Building Bazley's bound for ¹A₁, ³A₁ and ³B₂ in BHe₂⁷⁺ (equilateral triangle, R = 0.5 bohr)

Two electrons move in the continuum around fixed nuclei: B, He(1) and He(2) form an equilateral triangle of side R, where R = 0.5. In atomic units Ĥ = h₁ + h₂ + 1/r₁₂, with h = −∇²/2 − 5/r_B − 2/r_He(1) − 2/r_He(2). Energies omit the nuclear repulsion, 4/0.5 + 2·10/0.5 = 48. The point group is C2v, with B at (0, 0, 0.19), He(1) at (0, 0.25, −0.24) and He(2) at (0, −0.25, −0.24). In each of the sectors ¹A₁ (totally symmetric), ³A₁ and ³B₂ (transforming like y), the levels are E₀ ≤ E₁ ≤ …, with each multiplet counted once. Which configurations carry the lower bound on E₀?

Bounds are rounded outwards (lower ones down, upper ones up). Gaps and percentages come from the printed numbers.

The states of h below −1.94 are counted by the eigenvalues above 1 of its Birman–Schwinger kernel. Expanding that in 1950 Sturmians, with a bound on the rest, shows that eigenvalue number 31 is at most 0.932, so there are only 30: 13×a₁ + 7×b₂ + 7×b₁ + 3×a₂. Gaussian orbitals |i⟩ approximate those, and 5×a₁ + 3×b₁ + 2×b₂ + a₂ more, marked °, allow for correlation. Bounds on their residuals prove h ≥ Σ eᵢ|i⟩⟨i| − 1.94(1 − P), where P projects on all 41. These are the main ones used below, with their radius about the centre of charge, their mean inverse distance from each kind of centre (which shows where they sit) and their e:

orbital | √⟨r²⟩ | ⟨1/r_B⟩ | ⟨1/r_He(1)⟩ | e
1a₁ | 0.356 | 4.88 | 2.26 | −20.868
2a₁ | 0.591 | 2.35 | 2.43 | −11.075
1b₂ | 0.679 | 1.78 | 2.03 | −9.354
3a₁ | 1.0 | 1.55 | 1.11 | −7.025
4a₁ | 1.3 | 1.04 | 1.09 | −4.771
2b₂ | 1.2 | 1.09 | 1.12 | −4.740
3b₂ | 1.6 | 0.85 | 0.89 | −4.213
7a₁ | 2.0 | 0.77 | 0.62 | −3.501
8a₁ | 2.5 | 0.58 | 0.60 | −2.640
7b₂ | 2.9 | 0.50 | 0.51 | −2.403
13a₁ | 3.4 | 0.46 | 0.39 | −2.091
14a₁° | 1.5 | 1.89 | 1.88 | −0.905
9b₂° | 1.3 | 2.18 | 1.93 | −0.209
17a₁° | 1.3 | 3.21 | 1.61 | 0.519
18a₁° | 0.53 | 5.24 | 2.63 | 9.056

Without repulsion a configuration has its bare energy, the sum of its e. A state with an electron outside P is only known to lie above −20.868 − 1.94 = −22.808, a ceiling on every bound from these orbitals. Bazley's projection restores part of the repulsion: by Cauchy–Schwarz, 1/r₁₂ is at least the operator that is (Q r₁₂ Q)⁻¹ on a set Q of configurations and 0 elsewhere, so that replacement lowers every level. A bound is set either by an eigenvalue of the matrix inside Q or by something left outside. Q starts from the lowest configuration. Each later step adds the lowest one outside if that holds the bound down, and otherwise the one that gains most at that step. The first few give a certificate: with their bare energies D on a diagonal and a rounded matrix M ≥ Q r₁₂ Q, completing squares in D + M⁻¹ − x leaves as many negative ones as there are eigenvalues below x. That is done with the exact M⁻¹ and shown rounded, without terms under 0.0005, and rounding M and x can leave it a little below the table's row for the same configurations. The conclusions use each table's last row, and not these short certificates.

¹A₁ has 18·19/2 (a₁⊗a₁) + 9·10/2 (b₂⊗b₂) + 10·11/2 (b₁⊗b₁) + 4·5/2 (a₂⊗a₂) = 281 configurations. From above, 256 correlated Gaussians give −38.7482, which leaves 2.9878 to recover from bare (1a₁)².

added to Q | its bare energy | bound set by | E₀ ≥ | recovered
(1a₁)² | −20.868 − 20.868 = −41.736 | Q's matrix | −39.418 | 77.6%
1a₁ 3a₁ | −20.868 − 7.025 = −27.893 | Q's matrix | −39.352 | 79.8%
1a₁ 17a₁° | −20.868 + 0.519 = −20.349 | Q's matrix | −39.310 | 81.2%
1a₁ 2a₁ | −20.868 − 11.075 = −31.943 | Q's matrix | −39.270 | 82.5%
1a₁ 7a₁ | −20.868 − 3.501 = −24.369 | Q's matrix | −39.239 | 83.6%
1a₁ 13a₁ | −20.868 − 2.091 = −22.959 | Q's matrix | −39.201 | 84.8%
(2a₁)² | −11.075 − 11.075 = −22.150 | Q's matrix | −39.183 | 85.4%
all 281 |  | Q's matrix | −38.957 | 93.0%

For the first three, with x = −39.315:

rows of M | rows of M⁻¹, to four decimals | diagonal of D + M⁻¹ − x
0.432  −0.111  −0.068 | 2.4323  0.3176  0.2278 | 0.0113
−0.111  0.959  −0.152 | 0.3176  1.1117  0.2032 | 12.5337
−0.068  −0.152  0.938 | 0.2278  0.2032  1.1155 | 20.0815

The quadratic form is about 20.082(v₃ + 0.011v₁ + 0.010v₂)² + 12.532(v₂ + 0.025v₁)² + 0.0008v₁². Outside Q nothing is below 1a₁ 2a₁ at −31.943, so E₀ ≥ −39.315, against the table's −39.310.

³A₁ has 18·17/2 (a₁⊗a₁) + 9·8/2 (b₂⊗b₂) + 10·9/2 (b₁⊗b₁) + 4·3/2 (a₂⊗a₂) = 240 configurations. From above, 256 correlated Gaussians give −30.3595, which leaves 1.5835 to recover from bare 1a₁ 2a₁.

added to Q | its bare energy | bound set by | E₀ ≥ | recovered
1a₁ 2a₁ | −20.868 − 11.075 = −31.943 | Q's matrix | −30.557 | 87.5%
1a₁ 4a₁ | −20.868 − 4.771 = −25.639 | Q's matrix | −30.535 | 88.9%
2a₁ 3a₁ | −11.075 − 7.025 = −18.100 | Q's matrix | −30.516 | 90.1%
1a₁ 14a₁° | −20.868 − 0.905 = −21.773 | Q's matrix | −30.506 | 90.7%
1a₁ 8a₁ | −20.868 − 2.640 = −23.508 | Q's matrix | −30.493 | 91.6%
1a₁ 18a₁° | −20.868 + 9.056 = −11.812 | Q's matrix | −30.481 | 92.3%
2a₁ 17a₁° | −11.075 + 0.519 = −10.556 | Q's matrix | −30.472 | 92.9%
all 240 |  | Q's matrix | −30.388 | 98.2%

For the first three, with x = −30.519:

rows of M | rows of M⁻¹, to four decimals | diagonal of D + M⁻¹ − x
0.722  −0.133  −0.110 | 1.4301  0.1375  0.1293 | 0.0061
−0.133  1.347  0.039 | 0.1375  0.7563  −0.0122 | 5.6363
−0.110  0.039  1.175 | 0.1293  −0.0122  0.8636 | 13.2826

The quadratic form is about 13.283(v₃ + 0.010v₁ − 0.001v₂)² + 5.636(v₂ + 0.024v₁)² + 0.0014v₁². Outside Q nothing is below 1a₁ 3a₁ at −27.893, so E₀ ≥ −30.519, against the table's −30.516.

³B₂ has 18·9 (a₁⊗b₂) + 10·4 (b₁⊗a₂) = 202 configurations. From above, 256 correlated Gaussians give −28.7131, which leaves 1.5089 to recover from bare 1a₁ 1b₂.

added to Q | its bare energy | bound set by | E₀ ≥ | recovered
1a₁ 1b₂ | −20.868 − 9.354 = −30.222 | Q's matrix | −28.906 | 87.2%
1a₁ 3b₂ | −20.868 − 4.213 = −25.081 | Q's matrix | −28.876 | 89.2%
1a₁ 9b₂° | −20.868 − 0.209 = −21.077 | Q's matrix | −28.856 | 90.5%
1a₁ 7b₂ | −20.868 − 2.403 = −23.271 | Q's matrix | −28.834 | 92.0%
1b₂ 3a₁ | −9.354 − 7.025 = −16.379 | Q's matrix | −28.817 | 93.1%
1b₂ 17a₁° | −9.354 + 0.519 = −8.835 | Q's matrix | −28.810 | 93.6%
1b₂ 7a₁ | −9.354 − 3.501 = −12.855 | Q's matrix | −28.806 | 93.8%
all 202 |  | Q's matrix | −28.741 | 98.2%

For the first three, with x = −28.859:

rows of M | rows of M⁻¹, to four decimals | diagonal of D + M⁻¹ − x
0.761  −0.176  −0.089 | 1.3744  0.1796  0.1604 | 0.0114
−0.176  1.552  −0.230 | 0.1796  0.6901  0.1713 | 4.4681
−0.089  −0.230  1.020 | 0.1604  0.1713  1.0330 | 8.8150

The quadratic form is about 8.815(v₃ + 0.018v₁ + 0.019v₂)² + 4.465(v₂ + 0.040v₁)² + 0.0015v₁². Outside Q nothing is below 1a₁ 2b₂ at −25.608, so E₀ ≥ −28.859, against the table's −28.856.

Taking out of the full Q every configuration with an orbital of one symmetry lowers the bounds by:

orbitals | ¹A₁ | ³A₁ | ³B₂
a₁ | 2.779 (to bare (1a₁)²) | 1.555 (to bare 1a₁ 2a₁) | 1.481 (to bare 1a₁ 1b₂)
b₂ | 0.046 | 0.011 | 1.481 (to bare 1a₁ 1b₂)
b₁ | 0.049 | 0.009 | 0.009
a₂ | 0.002 | under 0.001 | 0.009

The full bounds took 41 s. In the vector that attains each (uncertified), the slack comes from the projected repulsion and from replacing h by e. Those two parts reach from the unrounded bound up to that vector's own true energy, and so need not add up to the gap to the Gaussians' upper bound. That gap is also given relative to the ionization energy (the ion's ground energy, from a separate trial function, less this level's upper bound: −20.866 + 38.748 = 17.882 for ¹A₁, −20.866 + 30.359 = 9.493 for ³A₁, −20.866 + 28.713 = 7.847 for ³B₂).

sector | leading weights | true − projected repulsion | ⟨h₁ + h₂⟩ − bare | gap
¹A₁ | (1a₁)² 0.994, 1a₁ 2a₁ 0.0020, 1a₁ 3a₁ 0.0014 | 2.9130 − 2.7007 = 0.2123 | 0.0109 | 0.2088 (1.2%)
³A₁ | 1a₁ 2a₁ 0.996, 1a₁ 4a₁ 0.0013 | 1.5505 − 1.5282 = 0.0223 | 0.0087 | 0.0285 (0.30%)
³B₂ | 1a₁ 1b₂ 0.995, 1a₁ 3b₂ 0.0029, 1a₁ 9b₂° 0.00071 | 1.4706 − 1.4489 = 0.0217 | 0.0093 | 0.0279 (0.36%)